Enclosing the natural occupation numbers of AsN

AsN has a bond of 1.61 Å, with z pointing from As to N. Ĥ is the Coulomb Hamiltonian of 10 electrons (30 more are frozen) in 8 orbitals: 8σ² 9σ² 10σ² 4π⁴ of Hartree–Fock (RHF) in cc-pVTZ, and the 3 virtual combinations closest to the STO-3G space. Its rounded integrals define a finite-basis problem, not the continuum one. Energies are in mEh, with totals counted from E(RHF) = −2288.639 Eh. The Fock levels are 8σ −1097 (66% on N), 9σ −664 (62% on As), 10σ −459 (57% on N), 4π −413 (55% on N), 5π 122 (55% on As) and 11σ 466 (62% on As). Percentages are uncertified weights of orbitals on atoms and, below, of vectors in excitations i → a of the RHF determinant (only the largest are listed).

ψ is the lowest of 328 ¹A₁ states (in C₂v), and n₁ ≥ … ≥ n₈ are the eigenvalues of its spin-summed one-electron density matrix. Given sharp floors L under its energy and β under the next level, bound them from the energies E and occupations of trial states φ: Ritz vectors in the Hartree–Fock determinant's Krylov spaces. Bounds are rounded outwards. Widths are taken from the printed bounds; other table entries, intermediate steps and diagnostics use unrounded values.

As an exception, sums of occupations come from their rounded bounds. The margin (±) from Weyl's inequality is rounded up.

The second ¹A₁ level (94% 4π → 5π), rounded down, is β = 116. A verified Cholesky factorization of Ĥ − β plus a rank-one term proves that only ψ lies below it (this step needs the whole matrix, and is not timed below). A converged Temple bound gives L ≈ −134.182. By Eckart, the angle between φ and ψ has sin²θ ≤ (E − L)/(β − L). Half of any orbital's occupation is a probability, sin²α, and no measurement separates two states by more than their angle, so α moves by at most θ. By min–max this holds for each n_k.

Krylov 4 lies 2.8541 above L, so θ ≤ arcsin √(2.8541/250.182) ≈ 0.1071. Its n₆ = 0.0856 has α = 0.2083, so ψ's lies between 2 sin²(0.2083 − θ) and 2 sin²(0.2083 + θ), in [0.020, 0.193]. Its n₅ = 1.9223 has α = 1.3723, so ψ's lies between 2 sin²(1.3723 − θ) and 2 sin²(1.3723 + θ), in [1.819, 1.984]. Weyl's inequality with the trace distance gives only n₆ = 0.0856 ± 0.214, which does not even prove it positive. The last column divides by the uncertified true n₆ = 0.101.
φ | dimension | ms to find φ | E − L | θ ≤ | true θ (uncertified) | n₅ of φ | of ψ | n₆ of φ | of ψ | width/n₆
RHF | 1 | <0.1 | 134 | 0.822 | 0.34 | 2 | [0.927, 2] | 0 | [0, 1.073] | 11
Krylov 2 | 2 | 0.8 | 25.2 | 0.323 | 0.17 | 1.9624 | [1.605, 2] | 0.0420 | [0, 0.407] | 4.0
Krylov 4 | 4 | 1 | 2.85 | 0.108 | 0.072 | 1.9223 | [1.819, 1.984] | 0.0856 | [0.020, 0.193] | 1.7
Krylov 6 | 6 | 2 | 0.472 | 0.0435 | 0.030 | 1.9097 | [1.870, 1.943] | 0.0982 | [0.064, 0.140] | 0.75
Krylov 8 | 8 | 2 | 0.0561 | 0.0150 | 0.0086 | 1.9064 | [1.893, 1.919] | 0.1009 | [0.088, 0.115] | 0.27
Krylov 12 | 12 | 3 | 0.000209 | 0.000916 | 0.00053 | 1.9060 | [1.9052, 1.9068] | 0.1012 | [0.1003, 0.1020] | 0.017

With Krylov 12's θ ≤ 0.000916:
occupation | φ's natural orbital | in φ | α | in ψ
n₁ | 79% 8σ | 1.99443 | 1.51800 | [1.99423, 1.99463]
n₂ | 100% 9σ | 1.98752 | 1.49173 | [1.98723, 1.98781]
n₃ | 79% 10σ | 1.96866 | 1.44528 | [1.96819, 1.96911]
n₄, n₅ | 100% 4π | 1.90602 | 1.35229 | [1.9052, 1.9068]
n₆, n₇ | 100% 5π | 0.10117 | 0.22686 | [0.1003, 0.1020]
n₈ | 100% 11σ | 0.03501 | 0.13269 | [0.03452, 0.03549]

The weak occupations, from n₆ on, add up to [0.2351, 0.2395], while 10 less the others gives [0.2348, 0.2400]. Between 0.02 and 1.98, a common rule for choosing active orbitals, lie n₃ to n₈, and provably no others. Lowering L by 0.1 would widen n₆ to [0.084, 0.120], by 1 to [0.053, 0.164] and by 10 to [0.001, 0.339].

Varying As–N, with new orbitals, Krylov 12 gives:
As–N | E − L | β − L | θ ≤ | n₅ of φ | of ψ | n₆ of φ | of ψ
1.40 Å | 6.42×10⁻⁵ | 317 | 0.000451 | 1.9363 (4π) | [1.93601, 1.93665] | 0.0707 (5π) | [0.07035, 0.07102]
1.61 Å | 0.000209 | 250 | 0.000916 | 1.9060 (4π) | [1.9052, 1.9068] | 0.1012 (5π) | [0.1003, 0.1020]
1.90 Å | 0.00226 | 188 | 0.00347 | 1.8392 (4π) | [1.8354, 1.8430] | 0.1676 (5π) | [0.1637, 0.1715]
2.20 Å | 0.0312 | 154 | 0.0143 | 1.7231 (4π) | [1.703, 1.743] | 0.2824 (5π) | [0.262, 0.303]
2.60 Å | 0.482 | 125 | 0.0621 | 1.4989 (4π) | [1.387, 1.603] | 0.5042 (5π) | [0.400, 0.616]

So n₆ rises at each step from 1.40 Å to 2.60 Å.